Extended Bose–Hubbard model on the honeycomb lattice at fixed chemical potential: moment bootstrap

Each site of the infinite honeycomb lattice holds any number of bosons, n = b†b. A site has 3 neighbours.
H = −Σ_⟨ij⟩ (b_i†b_j + h.c.) + 6 Σ_⟨ij⟩ n_i n_j + 15 Σ n_i(n_i − 1) − 26 Σ n_i.
Bound e, the lowest energy per site over all particle numbers.

Bounds and proved ranges are rounded outwards (lower ends down, upper ends up). Gaps come from the rounded bounds.

For a first lower bound, dropping (b_i − b_j)†(b_i − b_j) ≥ 0 and n_i n_j ≥ 0 from every bond leaves 15n(n − 1) − 29n on each site. For n = 0, 1, 2, … this convex function starts 0, −29, −28, 3, so e ≥ −29.

Trial states give the upper bounds −17 from mean-field theory, which has n = 1; −17.1243 from a product of clusters of 4 sites. A pair gas starts from n = 1 everywhere, with energy −17. Exciting a bond to the normalized first-order correction to its two sites costs Δ = 24, with matrix element τ = 2. Let ψ be the square root of a distribution that excites disjoint bonds with weight y² each, y = 0.081. As ψ ≥ 0 and no off-diagonal element of H is positive, other hops can be dropped, and a bond that is excited with probability w adds at most w(Δ − 2τ/y). The monomer–dimer recursion gives w ≥ 0.0063536. With 3/2 bonds per site that adds at most −0.24190, so e ≤ −17.2419.

The bootstrap works with the moments of a large periodic lattice's ground state, which stays a ground state when averaged over the space group, complex conjugation and the global phase. Let 1 be a neighbour of site 0, and average over the choices. Then
e = −26⟨n⟩ + 15⟨b†²b²⟩ − 3⟨b₀†b₁⟩ + 9⟨n₀n₁⟩.
Minimizing this under constraints that the ground state obeys gives a lower bound. For any operators O, the matrix ⟨O†O′⟩ is positive (positivity), and ⟨[H, O]⟩ = 0 (stationarity). As no O can lower the energy, the matrix G(O, O′) = ½⟨O†[H, O′] + O′†[H, O]⟩ is positive too (stability). For example,
G(b, b) = 26⟨n⟩ − 30⟨b†²b²⟩ + 3⟨b₀†b₁⟩ − 18⟨n₀n₁⟩
G(b†, b†) = −26 + 52⟨n⟩ + 30⟨b†²b²⟩ − 3⟨b₀†b₁⟩ + 18⟨n₀n₁⟩
G(n, n) = 3⟨b₀†b₁⟩
G(b², b²) = 22⟨b†²b²⟩ − 60⟨b†³b³⟩ + 6⟨b₀†²b₀b₁⟩ − 36⟨b₀†²b₁†b₀²b₁⟩
G(b†b², b†b²) = −4⟨b†²b²⟩ − 64⟨b†³b³⟩ − 30⟨b†⁴b⁴⟩ + 6⟨b₀†²b₀b₁⟩ − 18⟨b₀†²b₁†b₀²b₁⟩ + 3⟨b₀†³b₀²b₁⟩ − 18⟨b₀†³b₁†b₀³b₁⟩
G(b†², b†²) = −44 + 344⟨n⟩ + 338⟨b†²b²⟩ + 60⟨b†³b³⟩ − 12⟨b₀†b₁⟩ + 144⟨n₀n₁⟩ − 6⟨b₀†²b₀b₁⟩ + 36⟨b₀†²b₁†b₀²b₁⟩
G(b, b†b²) = −4⟨b†²b²⟩ − 30⟨b†³b³⟩ + 3⟨b₀†²b₀b₁⟩ − 18⟨b₀†²b₁†b₀²b₁⟩

The first rung is positivity for the operators 1, b₀², b₀³, and b, b† and n on site 0 and its 3 neighbours. Later rungs add stationarity and stability, which grow with the moments in use, and these groups of operators with their adjoints (not counting any that the first rung has):
hops (24 operators): b_i†b_j, n_j on bonds with an end within one step
far (30 operators): b within three steps
two-step (18 operators): b_i†b_k for two-step paths that contain site 0
cubics (104 operators): b_i, n_i b_i, n_i b_j, b_i†b_j² on the hops' bonds
pairs (37 operators): b_i², b_i b_j there
quartics (55 operators): b_i†²b_i², b_i†²b_i b_j, n_i n_j there
integers: ⟨O†(n₀ − m)(n₀ − m − 1)O′⟩ is positive, for m = 0…3 and O of degree 2 or less
Each dual certificate is checked in interval arithmetic. Its residual is controlled by a priori bounds ⟨b†ᵏbᵏ⟩ ≤ 2.0, 2.0, 0.97, 0.22, … for k = 1, 2, …, which follow from G(bᵏ, bᵏ) ≥ 0.

Each row keeps the earlier constraints. Where there was a choice, the first column shows the gap that each candidate would leave, and the best was taken. Gaps to −17.2419 are relative to the size of the best trial state's retained hopping energy, which is 0.471.
gap if added | added | moments | largest matrix | e ≥ | gap | seconds (other candidates excluded)
– | first rung | 7 | 5 | −20.0001 | 586% | 0.02
– | stationarity and stability | 15 | 5 | −20.0001 | 586% | 0.03
hops 106%, far 586%, two-step 369%, cubics 116%, pairs 586%, quartics 586%, integers 403% | hops | 159 | 29 | −17.7408 | 106% | 0.1
far 106%, two-step 86%, cubics 40%, pairs 73%, quartics 48%, integers 59% | cubics | 274 | 56 | −17.4325 | 40% | 0.2
far 40%, two-step 36%, pairs 33%, quartics 20%, integers 11% | integers | 1499 | 56 | −17.2926 | 11% | 14
far 10%, two-step 11%*, pairs 9.6%, quartics 5.7% | quartics | 1668 | 84 | −17.2687 | 5.7% | 9
far 5.1%, two-step 4.0%, pairs 5.3% | two-step | 1983 | 102 | −17.2608 | 4.0% | 16
far 3.6%, pairs 3.9% | far | 2164 | 102 | −17.2590 | 3.6% | 19
– | pairs | 2284 | 102 | −17.2584 | 3.5% | 22
The last rung has 113 stationarity equations. Its gap is 48% without stability, 9.6%* without quartics, 8.0% without integers, 7.1% without cubics, 6.9% without hops, 4.9% without two-step, 3.9% without stationarity, 3.9% without far and 3.6% without pairs. An asterisk means that the solver stalled short of the optimum, and the entry is the best that was certified with those constraints or some of them.

Some optimal moments of the first and last rungs follow. They are uncertified, and quantities at an optimum use their unrounded values. Extremizing a moment on the last rung, with the energy held below the best trial state's, proves a range for it. A dash marks a first-rung moment that isn't in e, or a range that wasn't calculated.
moment | first rung | last rung | proved range
⟨n⟩ | 1.000 | 0.999 | 0.990 to 1.002
⟨b†²b²⟩ | 0.000 | 0.023 | 0.019 to 0.031
⟨b₀†b₁⟩ | 1.000 | 0.178 | 0.158 to 0.201
⟨n₀n₁⟩ | 1.000 | 0.988 | –
⟨b†³b³⟩ | – | 0.0004 | –
At the last optimum, G(b, b†b²)² ≤ G(b, b) G(b†b², b†b²) reads 0.0913² ≤ 8.02 × 0.167. The bounds leave open whether the density is exactly 1. In all, −17.2584 ≤ e ≤ −17.2419.

With stationarity, stability, hops, cubics and integers added, at other chemical potentials:
coefficient of Σ n | e ≥ | trial state's e | ⟨n⟩
−11 | −5.74 | −5.56 | 0.47 to 0.61
−37/2 | −10.48 | −9.86 | 0.55 to 0.99
−67/2 | −24.779 | −24.741 | 0.993 to 1.015
−41 | −32.50 | −32.24 | 0.99 to 1.24